Bounding an observable with 2-RDM conditions: 6 electrons in 5 orbitals of dihydroxycarbene with its C–O3 bond stretched to 1.75 Å

Dihydroxycarbene (CH₂O₂, SMILES O[C]O, with its heavy atoms numbered from the left), with its C–O3 bond stretched from 1.29 to 1.75 Å. Bond lengths in Å: O1–C 1.29. We keep 6 electrons in 5 delocalized RHF/6-31G orbitals, named by their main parts, and freeze the other 18. Filled in the mean field: 1 = σ(C–O3) + sp(C), 2 = σ(C–O3) − sp(C), 3 = p(O3). Empty: 4 = π*(O1–C), 5 = σ*(C–O3).

H = Σ h_pq E_pq + ½ Σ (pq|rs)(E_pq E_rs − δ_qr E_ps), where E_pq = a_p†a_q + b_p†b_q, and a and b annihilate up and down electrons. Our bounds are for this finite model, defined by these rounded integrals, with h_pq = h_qp, (pq|rs) = (qp|rs) = (rs|pq) and all others zero. All energies are in millihartree.
h11 = −3287, h22 = −2528, h33 = −2913, h44 = −2192, h55 = −2496, h12 = −245, h15 = 129, h25 = 281, h34 = −100
(11|11) = 632, (11|22) = 451, (11|33) = 539, (11|44) = 429, (11|55) = 555, (22|22) = 577, (22|33) = 335, (22|44) = 497, (22|55) = 494, (33|33) = 731, (33|44) = 296, (33|55) = 448, (44|44) = 569, (44|55) = 489, (55|55) = 578
(12|12) = 102, (13|13) = 43, (14|14) = 37, (15|15) = 127, (23|23) = 13, (24|24) = 61, (25|25) = 88, (34|34) = 27, (35|35) = 16, (45|45) = 26
(11|12) = 74, (11|15) = −22, (11|25) = −91, (11|34) = 21, (22|12) = −70, (22|15) = 32, (22|25) = 45, (22|34) = −23, (33|12) = 130, (33|15) = −125, (33|25) = −119, (33|34) = 90, (44|12) = −71, (44|15) = 87, (44|25) = 37, (44|34) = −43, (55|12) = 12, (55|15) = 29, (55|25) = −21, (55|34) = −1
(12|15) = −80, (12|25) = −60, (12|34) = 37, (13|14) = −9, (13|23) = 20, (13|24) = 15, (13|35) = −19, (13|45) = −13, (14|23) = 6, (14|24) = −38, (14|35) = −7, (14|45) = 19, (15|25) = 42, (15|34) = −43, (23|24) = −5, (23|35) = −12, (23|45) = −3, (24|35) = −1, (24|45) = −7, (25|34) = −28, (35|45) = −1

We want two-sided bounds on A = n4 + n5, the number of electrons excited into π*(O1–C) and σ*(C–O3), in the lowest singlet. Which conditions matter for it? The variational 2-RDM (two-electron reduced density matrix) lower bound, or bootstrap, is a semidefinite program. Its unknowns are the one- and two-body moments (expectation values), and it minimizes ⟨H⟩ under conditions that the true state meets. The moments that it finds, the minimizer, need not be those of any state. They can be taken real, and averaged over spin rotations and the changes of orbitals' signs that leave H unchanged. We start with the sum rules ⟨N⟩ = 6, ⟨E_pq N⟩ = 6⟨E_pq⟩ and ⟨S²⟩ = 0, and with ⟨O†O⟩ ≥ 0 for every O that removes two electrons (the P condition), adds two (Q) or moves one (G). To bound A, we minimize ⟨A⟩ or ⟨−A⟩ instead, with the ceiling ⟨H⟩ ≤ −10573.87, which is just above the energy of the trial state. At each step we try further conditions, going on to larger ones, up to a limit, if none gains much. We shortlist them by their results, and from that list keep the cheapest that narrows the range at least two thirds as much as the best. Tables also give the gain in the energy bound.

For orbital 1, say, α1 = a1†a1, β1 = b1†b1, α1′ = 1 − α1, n1 = E11, m1 = 2 − n1, S1 is its spin, and z1 and d1 project on zero and double occupation. A configuration lists the number of electrons in each orbital. We compare with a trial state, here the lowest singlet eigenvector, at −10573.879. Its main configurations, with their weights rounded down, are 22200 95.1%, 20220 1.1%, 20202 0.76%, 02202 0.53%, 22110 0.53%, 21111 0.52%. Numbers are computed in floating point unless they are called proved. Proved bounds are rounded outwards. Unproved energies and gains can be off by 1 in their last digit, as we round them so that they add up. Working uses the printed numbers, an expectation value given without working uses the unrounded moments, and a 0 may be a small number rounded.

The trial state has ⟨A⟩ = 0.0934. Adding λA to H, made Hermitian, would change its energy by λ⟨A⟩ − ½χλ² to second order, with χ = 0.499 per hartree. So actual states with a small extra energy g can shift ⟨A⟩ by about √(2χg). P, Q and G bound the energy by −10575.376, which is g = 1.506 below the ceiling, and that suggests a range of ±0.0388. Diagonalizing H + λA for all λ shows that actual singlet states within that g shift it by −0.0343 and +0.0435 at most.

Step 1. The range is 0.0652 to 0.1490, a width of 0.0838. We always look at the end that is further from the trial state's value. Here that is the upper end, the minimizer of ⟨−A⟩. We show a few of the moments, rounded, in units of 10⁻⁴. We mostly pick ones that differ a lot from the trial state's, or that A or a test below depends on.
moment | meaning | trial state | minimizer
d5 | σ*(C–O3) doubly occupied | 164 | 219
m2 | holes in orbital 2 | 508 | 812
n4 | electrons in π*(O1–C) | 504 | 915
n5 | electrons in σ*(C–O3) | 429 | 576
S3·S4 | spin correlation of p(O3) and π*(O1–C) | −114 | −211
E43 | an electron from p(O3) to π*(O1–C) | −924 | −1300
E51² | a pair from orbital 1 to σ*(C–O3) | −1454 | −1863
Against the trial state, the minimizer changes the terms of H that move no electrons by +21.30. Among the others, it saves most on moving a pair from orbital 1 to σ*(C–O3) (−5.19), then an electron from orbital 2 to σ*(C–O3) (−3.68), then a pair from orbital 2 to π*(O1–C) (−3.46).
With K = n4 + n5 electrons excited, ⟨K(K − 1)⟩/⟨K⟩ would be 1 for double excitations alone. It is 0.99 in the trial state and 1.32 in the minimizer, whose excitations come in larger bunches.

In the first two steps we search separately for broken equations ⟨[H, E_pq]⟩ = 0, and may reserve a numbered test for one of them, even if other kinds of test promise more. To find the other numbered tests, we scan thousands of simple inequalities at the minimizer, and pick a few that it breaks, favouring short ones with a large estimated gain.

(1) An eigenstate's energy doesn't change to first order when p(O3) is rotated into π*(O1–C), so ⟨[H, E43]⟩ = 0. We write out the commutator's largest terms, with the moments as plain numbers, and add the others last.
⟨[H, E43]⟩ = ⟨402 E43 + 156 E52E43 + 212 E51E43 − 133 E43² + 212 E51E34 + 266 S3·S4 + 156 E52E34 + …⟩ = 402(−0.13) + 156(0.1955) + 212(0.1232) − 133(−0.0724) + 212(−0.0278) + 266(−0.0211) + 156(−0.0271) + (−5.85) ≈ −7.6, which is impossible.

Erdahl's T2 condition is ⟨O†O + OO†⟩ ≥ 0 for any sum O of products of a creator followed by two annihilators. The three-body terms cancel.
(2) This tests the amplitude for moving an electron from orbital 1 to orbital 2 with the T2 operators u = b5†a1a5, v = b5†a2a5 and w = b1†a1a2, writing (u,v) for ⟨u†v + vu†⟩.
(u,u) = ⟨α1α5β5′ + α1′α5′β5⟩ = ⟨½ n5 − d5 + ⅔ S1·S5⟩ = ½(576) − 219 + ⅔(−22) ≈ 54
(v,v) = ⟨α2α5β5′ + α2′α5′β5⟩ = ⟨½ n5 − d5 + ⅔ S2·S5⟩ = ½(576) − 219 + ⅔(−84) = 13
(w,w) = ⟨α1β1′α2 + α1′β1α2′⟩ = ⟨½ m1 − z1 + ⅔ S1·S2⟩ = ½(331) − 120 + ⅔(−34) ≈ 22.8
(u,v) = ⟨a2†a1α5 − a2†a1β5⟩ = ⟨−⅙ E21n5 − ⅓ E51E25⟩ = −⅙(−269) − ⅓(249) ≈ −38
(u,w) = ⟨−a2†b5†b1a5⟩ = ⟨−⅙ E21n5 − ⅓ E51E25⟩ = −⅙(−269) − ⅓(249) ≈ −38
(v,w) = ⟨a1†b5†b1a5⟩ = ⟨−⅔ S1·S5⟩ = −⅔(−22) ≈ 14.7
For O = 2u + 2v + w, (O,O) = 4(54) + 4(13) + 22.8 + 8(−38) + 4(−38) + 4(14.7) ≈ −106, which is impossible. The trial state gives 50.

T1 is like T2, but for products of three annihilators. Braces limit O to some orbitals. Three sets in braces give the orbitals for each of O's three factors. Doublet or quartet limits O to that spin. We can ask that a few orbitals have a positive reduced density matrix, with only the electron numbers and spins that the other orbitals can complete. Its higher moments are new unknowns, shared with any other condition on those orbitals. A triangle inequality says that the probabilities of an occupation pattern on three spin orbitals and of its opposite have a nonnegative sum. The Brillouin conditions are ⟨[H, E_pq]⟩ = 0, which holds in any eigenstate.
A condition's cost is its number of Lagrange multipliers: one for an equation or inequality, and r(r + 1)/2 for each spin block with r rows, which makes 1000 for P, Q and G.
To search for good orbitals for a type of condition, we estimate the gains of many choices for the end that we look at, solve with up to three of the most promising, and list the best for that end. Other candidates may just take the orbitals of a numbered test. In all we solve with 13 conditions, and list 7.
condition | cost | energy gain | least ⟨A⟩ | greatest ⟨A⟩ | width
(2) alone | 1 | 0.062 | 0.0656 | 0.1480 | 0.0824
(1) alone | 1 | 0.000 | 0.0657 | 0.1481 | 0.0824
Brillouin conditions | 10 | 0.000 | 0.0658 | 0.1479 | 0.0821
density matrix of {2,5} | 15 | 0.000 | 0.0652 | 0.1489 | 0.0837
T1 on {4}{1,2}{2,5} | 34 | 0.077 | 0.0656 | 0.1461 | 0.0805
quartet T2 on {1,2,5} | 45 | 0.396 | 0.0685 | 0.1403 | 0.0718
all triangle inequalities | 240 | 0.001 | 0.0653 | 0.1490 | 0.0837
The Brillouin conditions close 0% of the energy gap, and 2% of the range. We keep quartet T2 on {1,2,5}.

Step 2. We look at the upper end, the minimizer of ⟨−A⟩.
moment | meaning | trial state | minimizer
m2 | holes in orbital 2 | 508 | 758
n4 | electrons in π*(O1–C) | 504 | 828
n5 | electrons in σ*(C–O3) | 429 | 575
m1n5 | holes in orbital 1 times electrons in σ*(C–O3) | 334 | 433
E51² | a pair from orbital 1 to σ*(C–O3) | −1454 | −1706
⟨K(K − 1)⟩/⟨K⟩ is 1.19, against 0.99 in the trial state.

(3) This tests the amplitude for moving a pair from orbital 2 to σ*(C–O3) with the T1 operators u = a1a5b5, v = a2a5b5 and w = a1a2b2.
(u,u) = ⟨α1α5β5 + α1′α5′β5′⟩ = ⟨½ m1 + d5 − ½ m1n5⟩ = 139
(v,v) = ⟨α2α5β5 + α2′α5′β5′⟩ = ⟨½ m2 + d5 − ½ m2n5⟩ = 264
(w,w) = ⟨α1α2β2 + α1′α2′β2′⟩ = ⟨1 − ½ m1 − m2 + z2 + ½ m1m2⟩ = 9436
(u,v) = ⟨−a2†a1 + a2†a1α5 + a2†a1β5⟩ = ⟨−½ E21 + ½ E21n5⟩ = −133
(u,w) = ⟨a5†b5†b2a2⟩ = ⟨½ E52²⟩ = −1002
(v,w) = ⟨−a5†b5†b2a1⟩ = ⟨−½ E51E52⟩ = 263
For O = 10u + 4v + w, (O,O) = 100(139) + 16(264) + 9436 + 80(−133) + 20(−1002) + 8(263) = −1016, which is impossible. The trial state gives 1032.

We solve with 16 conditions, and list 8.
condition | cost | energy gain | least ⟨A⟩ | greatest ⟨A⟩ | width
Brillouin conditions | 10 | 0.000 | 0.0690 | 0.1392 | 0.0702
T1 on {1,2}{2,5}{2,5} | 22 | 0.036 | 0.0687 | 0.1388 | 0.0701
T1 on {1,2,5} | 37 | 0.044 | 0.0687 | 0.1385 | 0.0698
T2 on {1,2} | 39 | 0.000 | 0.0685 | 0.1403 | 0.0718
quartet T1 | 55 | 0.000 | 0.0685 | 0.1403 | 0.0718
T1 on {1,2,4,5} | 220 | 0.218 | 0.0697 | 0.1318 | 0.0621
density matrices of {1,2,4}, {1,2,5} and {2,4,5} | 273 | 0.343 | 0.0713 | 0.1286 | 0.0573
T2 on {1,2}†{3,4}{1,2,5} | 378 | 0.161 | 0.0696 | 0.1347 | 0.0651
We keep T1 on {1,2,4,5}.

Step 3. We look at the upper end, the minimizer of ⟨−A⟩.
moment | meaning | trial state | minimizer
d4 | π*(O1–C) doubly occupied | 175 | 255
m2 | holes in orbital 2 | 508 | 711
n4 | electrons in π*(O1–C) | 504 | 763
n5 | electrons in σ*(C–O3) | 429 | 555
E42² | a pair from orbital 2 to π*(O1–C) | −2076 | −2489

(4) This tests the amplitude for moving two electrons from p(O3) and π*(O1–C) to orbital 2 and σ*(C–O3) with the T2 operators u = b4†a3a4, v = b5†a3a5 and w = b4†a2a5.
(u,u) = ⟨α3α4β4′ + α3′α4′β4⟩ = ⟨½ n4 − d4 + ⅔ S3·S4⟩ = ½(763) − 255 + ⅔(−191) ≈ −0.8, which is already impossible
(v,v) = ⟨α3α5β5′ + α3′α5′β5⟩ = ⟨½ n5 − d5 + ⅔ S3·S5⟩ = ½(555) − 203 + ⅔(17) ≈ 86
(w,w) = ⟨α2β4′α5 + α2′β4α5′⟩ = ⟨½ n5 + ¼ m2n4 − ¼ m2n5 − ¼ n4n5 + ⅓ S2·S4 + ⅓ S2·S5 + ⅓ S4·S5⟩ = ½(555) + ¼(902) − ¼(590) − ¼(235) + ⅓(7) + ⅓(−70) + ⅓(−19) ≈ 269
(u,v) = ⟨−a4†b5†b4a5⟩ = ⟨⅔ S4·S5⟩ = ⅔(−19) ≈ −12.7
(u,w) = ⟨a2†a5†a4a3⟩ = ⟨⅙ E23E54 − ⅙ E53E24⟩ = ⅙(37) − ⅙(133) = −16
(v,w) = ⟨−a2†b5†b4a3⟩ = ⟨−⅓ E23E54 − ⅙ E53E24⟩ = −⅓(37) − ⅙(133) = −34.5
For O = 11u + 2v + w, (O,O) = 121(−0.8) + 4(86) + 269 + 44(−12.7) + 22(−16) + 4(−34.5) ≈ −533, which is impossible. The trial state gives 168.

T2′ extends T2 by letting each of its two squares add its own single annihilators, on any of the same orbitals, to O.
We solve with 25 conditions, and list 10. From a long list like this one we also drop some at random, but never the best of all for that end.
condition | cost | energy gain | least ⟨A⟩ | greatest ⟨A⟩ | width
Brillouin conditions | 10 | 0.001 | 0.0703 | 0.1312 | 0.0609
quartet T1 | 55 | 0.000 | 0.0697 | 0.1318 | 0.0621
T2 on {4,5}†{2,3}{4,5} | 172 | 0.028 | 0.0701 | 0.1312 | 0.0611
density matrices of {1,2,4} and {3,4,5} | 182 | 0.083 | 0.0709 | 0.1302 | 0.0593
T2′ on {2,4,5}†{4}{2,3,4} | 297 | 0.005 | 0.0698 | 0.1317 | 0.0619
quartet T2 on {1,2,3,4} | 300 | 0.107 | 0.0715 | 0.1299 | 0.0584
density matrix of {1,2,4,5} | 475 | 0.507 | 0.0769 | 0.1171 | 0.0402
T2 on {1,2,4}†{2,4}{1,2,3} | 681 | 0.083 | 0.0708 | 0.1300 | 0.0592
all of T1 | 875 | 0.420 | 0.0757 | 0.1207 | 0.0450
T2′ on {1,2,3}†{1,4,5}{1,2,4,5} | 1711 | 0.206 | 0.0726 | 0.1272 | 0.0546
We keep the density matrix of {1,2,4,5}.

Step 4. We look at the upper end, the minimizer of ⟨−A⟩.
moment | meaning | trial state | minimizer
m2 | holes in orbital 2 | 508 | 636
n4 | electrons in π*(O1–C) | 504 | 663
n5 | electrons in σ*(C–O3) | 429 | 508
E52 | an electron from orbital 2 to σ*(C–O3) | −173 | −269
E42² | a pair from orbital 2 to π*(O1–C) | −2076 | −2335

We solve with 17 conditions, and list 10.
condition | cost | energy gain | least ⟨A⟩ | greatest ⟨A⟩ | width
Brillouin conditions | 10 | 0.000 | 0.0773 | 0.1166 | 0.0393
quartet T1 | 55 | 0.000 | 0.0769 | 0.1171 | 0.0402
T1 on {2}{3,4}{1,2,5} | 65 | 0.001 | 0.0769 | 0.1170 | 0.0401
density matrices of {1,2,3}, {1,3,4}, {1,3,5} and {3,4,5} | 364 | 0.041 | 0.0777 | 0.1157 | 0.0380
density matrix of {2,3,4,5} | 475 | 0.139 | 0.0796 | 0.1114 | 0.0318
quartet T2 on {1,2,3,4}†{1,3,4,5}{2,3,4,5} | 820 | 0.085 | 0.0785 | 0.1136 | 0.0351
all of T1 | 875 | 0.093 | 0.0786 | 0.1134 | 0.0348
T2 on {1,2,3,4}†{1,2,3,4,5}{1,2,3,4,5} | 5870 | 0.142 | 0.0799 | 0.1115 | 0.0316
all of T2 | 9150 | 0.371 | 0.0897 | 0.0972 | 0.0075
all of T2′ | 10455 | 0.371 | 0.0897 | 0.0972 | 0.0075
We keep all of T2.

For comparison, we add whole conditions to P, Q and G in place of ours.
condition | cost | energy gap | width | width with the Brillouin conditions too
all of T1 | 875 | 0.512 | 0.0476 | 0.0465
all of T2′ | 10455 | 0.009 | 0.0086 | 0.0084

For the conditions that we kept, the Lagrange multipliers write A and −A as constants plus terms with nonnegative expectation values (sum-of-squares certificates, too long to print). Rounding them and the trial state, checking in exact arithmetic and rounding the result outwards proves 0.0896 ≤ ⟨A⟩ ≤ 0.0973.